Ten impenetrable particles of unequal masses

Point particles of masses 1, 3, 6, 6, 1, 6, 3, 3, 3 and 6 keep that order in a hard box of length 1. H = −Σ(1/mᵢ)∂ᵢ², and ψ vanishes at every contact, so this is a billiard in a 10-simplex. Bound its ground energy E, in units of π².

Bounds are rounded outwards (lower ones down, upper ones up). Percentages come from the printed bounds.

Equal masses m are free fermions with E = 385/m, and adding mass lowers E, so 385/6 ≤ E ≤ 385.

Let s₀, …, s₁₀ be the gaps. Their product φ is positive, and its local energy Hφ/φ, whose minimum is a lower bound (Barta), is 2/(s₀s₁) + 2/(3s₁s₂) + 1/(3s₂s₃) + 1/(3s₃s₄) + 2/(s₄s₅) + 1/(3s₅s₆) + 2/(3s₆s₇) + 2/(3s₇s₈) + 2/(3s₈s₉) + 1/(3s₉s₁₀). Apply AM–GM with the weights (8, 3, 3, 2, 8, 2, 5, 4, 4, 4)/43. The resulting monomial is least at s = (8, 11, 6, 5, 10, 10, 7, 9, 8, 8, 4)/86, so π²E ≥ 8×43³/(4⁴·5⁵·6⁶·7⁷·8⁴⁰·9¹²·10²⁰·11¹¹·12¹²·15⁵·18³·24⁴)^(1/43), or E ≥ 85.89.

Dropping the kinetic energy of every (k + 1)-th particle turns it into a wall that may stand anywhere. A block between walls costs e/length², and by Hölder the blocks together cost at least (Σ∛e)³. Unequal blocks are triangles and tetrahedra, certified by finite elements. Their e and all cube roots are rounded down.

k | frozen particles | blocks' masses and e | cost
1 | 1, 3, 5, 7, 9 | (3) 1/3; (6) 1/6; (6) 1/6; (3) 1/3; (6) 1/6 | (0.693 + 0.550 + 0.550 + 0.693 + 0.550)³ ≥ 27.98
1 | 2, 4, 6, 8, 10 | (1) 1; (6) 1/6; (1) 1; (3) 1/3; (3) 1/3 | (1 + 0.550 + 1 + 0.693 + 0.693)³ ≥ 60.97
2 | 1, 4, 7, 10 | (3, 6) 1.214; (1, 6) 2.475; (3, 3) 5/3 | (1.066 + 1.352 + 1.185)³ ≥ 46.77
2 | 2, 5, 8 | (1) 1; (6, 6) 5/6; (6, 3) 1.214; (3, 6) 1.214 | (1 + 0.941 + 1.066 + 1.066)³ ≥ 67.56
2 | 3, 6, 9 | (1, 3) 3.111; (6, 1) 2.475; (3, 3) 5/3; (6) 1/6 | (1.459 + 1.352 + 1.185 + 0.550)³ ≥ 93.94
3 | 1, 5, 9 | (3, 6, 6) 3.054; (6, 3, 3) 3.752; (6) 1/6 | (1.450 + 1.553 + 0.550)³ ≥ 44.85
3 | 2, 6, 10 | (1) 1; (6, 6, 1) 5.220; (3, 3, 3) 14/3 | (1 + 1.734 + 1.671)³ ≥ 85.47
3 | 3, 7 | (1, 3) 3.111; (6, 1, 6) 4.941; (3, 3, 6) 3.752 | (1.459 + 1.703 + 1.553)³ ≥ 104.8
3 | 4, 8 | (1, 3, 6) 6.090; (1, 6, 3) 6.416; (3, 6) 1.214 | (1.826 + 1.858 + 1.066)³ ≥ 107.1

Each particle moves in k of its k + 1 rows, so E ≥ 27.98 + 60.97 ≥ 88.95, E ≥ (46.77 + 67.56 + 93.94)/2 ≥ 104.1 and E ≥ (44.85 + 85.47 + 104.8 + 107.1)/3 ≥ 114.0. From above, try Πsᵃ, with a power a for each gap.

gap | adjacent Σ1/m | a | Σ(1/m)/(2a − 1) | mean s
s₀ | 1 | 7/4 | 2/5 | 4.5/43 = 0.105
s₁ | 1 + 1/3 = 4/3 | 7/4 | 8/15 | 4.5/43 = 0.105
s₂ | 1/3 + 1/6 = 1/2 | 5/4 | 1/3 | 3.5/43 = 0.081
s₃ | 1/6 + 1/6 = 1/3 | 5/4 | 2/9 | 3.5/43 = 0.081
s₄ | 1/6 + 1 = 7/6 | 7/4 | 7/15 | 4.5/43 = 0.105
s₅ | 1 + 1/6 = 7/6 | 7/4 | 7/15 | 4.5/43 = 0.105
s₆ | 1/6 + 1/3 = 1/2 | 5/4 | 1/3 | 3.5/43 = 0.081
s₇ | 1/3 + 1/3 = 2/3 | 3/2 | 1/3 | 4/43 = 0.093
s₈ | 1/3 + 1/3 = 2/3 | 3/2 | 1/3 | 4/43 = 0.093
s₉ | 1/3 + 1/6 = 1/2 | 5/4 | 1/3 | 3.5/43 = 0.081
s₁₀ | 1/6 | 1 | 1/6 | 3/43 = 0.070

With Σ(2a + 1) = 43 and the fourth column's sum, Dirichlet's integral gives π²E ≤ 42×41×(353/90)/4. A polynomial factor improves on it:

degree | terms | E ≤ | excess over 114.0 | time
0 | 1 | 171.1 | 50% | 7 ms
1 | 11 | 168.4 | 48% | 8 ms
2 | 66 | 154.4 | 35% | 20 ms
3 | 286 | 150.8 | 32% | 0.1 s

So 114.0 ≤ E ≤ 150.8, where the lower bound is that of k = 3. The last trial state has the mean gaps (0.104, 0.113, 0.083, 0.074, 0.109, 0.109, 0.083, 0.092, 0.091, 0.082, 0.060).